Smearing bounds for an electron gas in three bands

Point charges Z fill space on a rigid background of charge density −3/(4πr_s³), with Coulomb forces, in Hartree units. We bound the ground-state energy per particle, ε, at r_s = 0.15, 0.8, 10 and 60.

Species | Fixed share | Z | Principal masses | Statistics
A | 0.6 | 1 | 1 | Fermi, eight flavours
B | 0.3 | 1 | 2, 2, 40 | Fermi, two flavours
C | 0.1 | 1 | 5, 5, 100 | Fermi, two flavours

Bounds are rounded outwards (lower ones down, upper ones up), and each species' trial energy is rounded up. Gaps come from the printed numbers.

Following Lieb and Narnhofer, smear each charge over a radius R, with a share Q(y) of it within yR. By Newton's theorem that lowers the repulsion, and with the self-energies Z²α/R added the electrostatic energy is positive. Here α = (1 + ∫₀¹Q²/y² dy)/2. The background costs ZβR²/(2r_s³) more, with β = ∫₀¹y² dQ. The best R = r_s∛(Zα/β) bounds the potential energy by −cZ^(5/3)/r_s, where c = (3/2)∛(α²β).

(a) The density ∝ y²(1 − y³)² has Q = (44/9)y⁵ − (55/9)y⁸ + (20/9)y¹¹, so Q²/y² = (1936/81)y⁸ − (4840/81)y¹¹ + (1595/27)y¹⁴ − (2200/81)y¹⁷ + (400/81)y²⁰. Then 2α = 1 + 1936/729 − 1210/243 + 319/81 − 1100/729 + 400/1701 = 6842/5103, and β = 220/63 − 44/9 + 220/117 = 44/91. So ∛(α/β) = 1.115 and c ≤ 0.9019.

(b) The density ∝ y²(1 + 5y³) has Q = (8/33)y⁵ + (25/33)y⁸, so Q²/y² = (64/1089)y⁸ + (400/1089)y¹¹ + (625/1089)y¹⁴. Then 2α = 1 + 64/9801 + 100/3267 + 125/3267 = 10540/9801, and β = 40/231 + 20/33 = 60/77. So ∛(α/β) = 0.8837 and c ≤ 0.9128.

(c) The density ∝ y(1 + 3y²)(1 − y) has Q = (35/17)y⁴ − (28/17)y⁵ + (70/17)y⁶ − (60/17)y⁷, so Q²/y² = (1225/289)y⁶ − (1960/289)y⁷ + (5684/289)y⁸ − (8120/289)y⁹ + (8260/289)y¹⁰ − (8400/289)y¹¹ + (3600/289)y¹². Then 2α = 1 + 175/289 − 245/289 + 5684/2601 − 812/289 + 8260/3179 − 700/289 + 3600/3757 = 471541/371943, and β = 70/51 − 20/17 + 105/34 − 140/51 = 55/102. So ∛(α/β) = 1.055 and c ≤ 0.9010.

The uniform ball has α = β = 3/5 and c = 9/10, the best of these. Ideal Fermi seas, with the masses' geometric mean, bound the kinetic energy by (0.6 × 0.31194 + 0.3 × 0.091212 + 0.1 × 0.017540)/r_s² = 0.21628/r_s². From above, fermions take the best of a Fermi sea, a polarized one and a polarized determinant of Gaussians on a bcc lattice. The species are either mixed but independent, or apart in neutral domains, and the table has each one's energy per particle.

r_s | 0.15 | 0.8 | 10 | 60
ε ≥, (a) | 3.599 | −0.790 | −0.08803 | −0.01498
ε ≥, (b) | 3.527 | −0.804 | −0.08912 | −0.01516
ε ≥, (c) | 3.605 | −0.789 | −0.08794 | −0.01496
ε ≥, uniform balls | 3.612 | −0.788 | −0.08784 | −0.01494
A mixed | 12.242 (sea) | 0.184 (sea) | −0.03908 (crystal) | −0.01009 (crystal)
B mixed | 2.341 (sea) | −0.178 (sea) | −0.04479 (crystal) | −0.00896 (crystal)
C mixed | −0.408 (sea) | −0.275 (crystal) | −0.03601 (crystal) | −0.00655 (crystal)
ε ≤, mixed | 8.007 | 0.030 | −0.04048 | −0.00939
A apart | 17.565 (sea) | 0.325 (sea) | −0.04255 (crystal) | −0.01170 (crystal)
B apart | 6.488 (sea) | −0.161 (sea) | −0.06189 (crystal) | −0.01304 (crystal)
C apart | 1.060 (sea) | −0.402 (polarized) | −0.07202 (crystal) | −0.01373 (crystal)
ε ≤, apart | 12.592 | 0.107 | −0.05129 | −0.01230
best gap/(0.9/r_s) | 73% | 73% | 41% | 18%

With each species in its own neutral domain, the kinetic bound becomes 0.33230/r_s², so ε ≥ 8.768 at r_s = 0.15. That exceeds the upper bound, so there they don't separate in that way.